A spin-7 Bose gas with collision energies 1, 8, 2, 0, 3, 5, 8, 8: bounds for all particle numbers

N bosons of spin f = 7 share one spatial mode, so each has 15 states. With n_F the number of pairs of total spin F = 0, 2, 4, 6, 8, 10, 12, 14,
H = n₀ + 8 n₂ + 2 n₄ + 3 n₈ + 5 n₁₀ + 8 n₁₂ + 8 n₁₄.
Bound the ground-state energy E_N for every N, and the energy per pair e = lim 2E_N/N².

Bounds are rounded outwards (lower ones down, upper ones up), and the certificate's constant and x_F terms down. Gaps and percentages come from the printed numbers, and pair fractions are rounded to sum to 1.

The energy per pair is linear in the fractions x_F of pairs with each F, and any condensate bounds it from above. In one Zeeman state the x_F are squared Clebsch–Gordan coefficients, and the energies are about 8 for |7⟩, 8 for |6⟩, 6.967 for |5⟩, 6.108 for |4⟩, 5.115 for |3⟩, 5.058 for |2⟩, 5.733 for |1⟩ and 5.384 for |0⟩. The lowest has x = (0, 0, 7938/46189, 420/3553, 660/5681, 4752/37145, 3575/22287, 2002/6555). Among all superpositions of two Zeeman states, the following have the two lowest interior minima. The state √p |7⟩ + √(1 − p) |−3⟩ has at most 8 p² + 5.1153 (1 − p)² + 5.0244 p(1 − p), which is at most 4.278 at p = 0.322. The state √p |7⟩ + √(1 − p) |−4⟩ has at most 8 p² + 6.107814 (1 − p)² + 3.476969 p(1 − p), which is at most 4.312 at p = 0.411. Varying all 15 amplitudes gives e ≤ 4.161, with x ≈ (0, 0.0002, 0.0390, 0.2353, 0.2860, 0.0975, 0.0333, 0.3087).

For k = 1, …, 14, the rank-k multipole's square, N + 2 Σ R_k(F) n_F with the 6j symbol R_k(F) = 15{7 7 F; 7 7 k}, isn't negative. So G_k = Σ R_k(F) x_F ≥ −1/(N − 1), which tends to 0. Minimizing over the x_F under such conditions bounds e from below. Start from e ≥ 0 at x₆ = 1, and each time impose the violated one that gains most. Only the closest runners-up are named, and bounds come from the unrounded minima.
1. G₁ = (−56 x₀ − 53 x₂ − 46 x₄ − 35 x₆ − 20 x₈ − x₁₀ + 22 x₁₂ + 49 x₁₄)/56 is −5/8 there. Imposing G₁ ≥ 0 gives e ≥ 3.333, at x₆ = 7/12 and x₁₄ = 5/12. In its place, G₇ (which was −0.36) would give 1.137, G₁₁ (which was −0.043) would give 0.308 and G₄ (which was −0.43) would give 0.301.
2. G₇ = (−8398 x₀ + 1121 x₂ + 2297 x₄ − 3027 x₆ + 2193 x₈ − 1531 x₁₀ + 2977 x₁₂ + 169 x₁₄)/8398 is −0.202 there. Imposing G₇ ≥ 0 gives e ≥ 3.906, at x₆ ≈ 0.2838, x₈ ≈ 0.3646 and x₁₄ ≈ 0.3516. In its place, G₁₀ (which was −0.19) would give 3.744, G₄ (which was −0.14) would give 3.602 and G₁₁ (which was −0.025) would give 3.429.
3. G₈ ≈ x₀ − 0.3177 x₂ + 0.0043 x₄ + 0.1697 x₆ − 0.2353 x₈ + 0.2083 x₁₀ + 0.2117 x₁₂ + 0.0061 x₁₄ is −0.0355 there. Imposing G₈ ≥ 0 gives e ≥ 4.004, at x₆ ≈ 0.311, x₈ ≈ 0.301, x₁₂ ≈ 0.077 and x₁₄ ≈ 0.311. In its place, G₉ (which was −0.026) would give 4.000.
4. G₄ ≈ x₀ + 0.5079 x₂ − 0.1959 x₄ − 0.4307 x₆ + 0.0043 x₈ + 0.3929 x₁₀ − 0.1796 x₁₂ + 0.2583 x₁₄ is −0.0662 there. Imposing G₄ ≥ 0 gives e ≥ 4.099, at x₀ ≈ 0.0283, x₆ ≈ 0.2437, x₈ ≈ 0.3504, x₁₂ ≈ 0.0510 and x₁₄ ≈ 0.3266. In its place, G₁₀ (which was −0.039) would give 4.043.
5. G₉ ≈ −x₀ + 0.4508 x₂ − 0.2781 x₄ + 0.2069 x₆ − 0.2348 x₈ + 0.3669 x₁₀ + 0.0921 x₁₂ + 0.0015 x₁₄ is −0.0550 there. Imposing G₉ ≥ 0 gives e ≥ 4.131, at x₀ ≈ 0.007, x₆ ≈ 0.245, x₈ ≈ 0.327, x₁₀ ≈ 0.076, x₁₂ ≈ 0.050 and x₁₄ ≈ 0.295. In its place, G₅ (which was −0.058) would give 4.101.
6. G₅ ≈ −x₀ − 0.2982 x₂ + 0.404 x₄ + 0.1767 x₆ − 0.3576 x₈ + 0.0529 x₁₀ + 0.2112 x₁₂ + 0.1291 x₁₄ is −0.028 there. Imposing G₅ ≥ 0 gives e ≥ 4.132, at x₀ ≈ 0.003, x₄ ≈ 0.035, x₆ ≈ 0.241, x₈ ≈ 0.294, x₁₀ ≈ 0.078, x₁₂ ≈ 0.033 and x₁₄ ≈ 0.316.
All 14 now hold. As Σ x_F = 1,
x₀ + 8 x₂ + 2 x₄ + 3 x₈ + 5 x₁₀ + 8 x₁₂ + 8 x₁₄ ≥ 4.1324 + 3.688 G₁ + 5.086 G₇ + 4.279 G₈ + 1.954 G₄ + 0.5415 G₉ + 0.05081 G₅ + 6.8171 x₂,
so for every N, 4.1324 N(N − 1) − 15.59931 N ≤ 2E_N ≤ 4.161 N(N − 1). This certificate is rounded.

Unrounded, the best condensate has, for k ≤ 8, G₁ ≈ 2.1×10⁻⁶, G₂ ≈ 0.096, G₃ ≈ 0.32, G₄ ≈ 0.0044, G₅ ≈ 0.0070, G₆ ≈ 0.075, G₇ ≈ 0.00079, G₈ ≈ 0.0020. With its energy rounded up to 4.161, the excess of 0.0286 over 4.1324 comes from the certificate's terms (multiplier times value in the unrounded state), led by 1.954·0.00436 for G₄ (30%), 4.279·0.00199 for G₈ (30%), 0.5415·0.0101 for G₉ (19%), 5.086·0.000790 for G₇ (14%) and 6.8171·0.000186 for x₂ (4%). The other 3% is rounding and smaller terms.

Any q of the bosons have at least the q-particle ground energy, so that energy per pair also bounds e. It can be taken for the plain H, or after subtracting the best multiples of the G_k.
q | levels | e ≥, plain | e ≥, with G_k | gap | time
2 | 8 | 0.000 | 4.132 | 2.4% | 1 ms
3 | 32 | 1.466 | 4.132 | 2.4% | 0.2 s
4 | 126 | 2.544 | 4.132 | 2.4% | 0.5 s
Gaps are shares of 647/120 − 4.161, the gain over the mean pair energy. So 4.132 ≤ e ≤ 4.161. With the energy capped at that upper bound, the linear program proves that the optimal condensate has x₀ ≤ 0.006 and a spin per boson, √(56 G₁), of at most 0.66.

At finite N, the bounds on E_N are:
N | ≥ (same certificate) | ≥ (linear program at this N) | ≤ (diagonalization) | ≤ (condensate)
4 | −6.5 | 9.3 | 15.3 | 25.0
5 | 2.3 | 20.4 | 28.9 | 41.7
6 | 15.1 | 36.4 | 45.3 | 62.5
8 | 53.3 | 80.4 | 95.8 | 116.6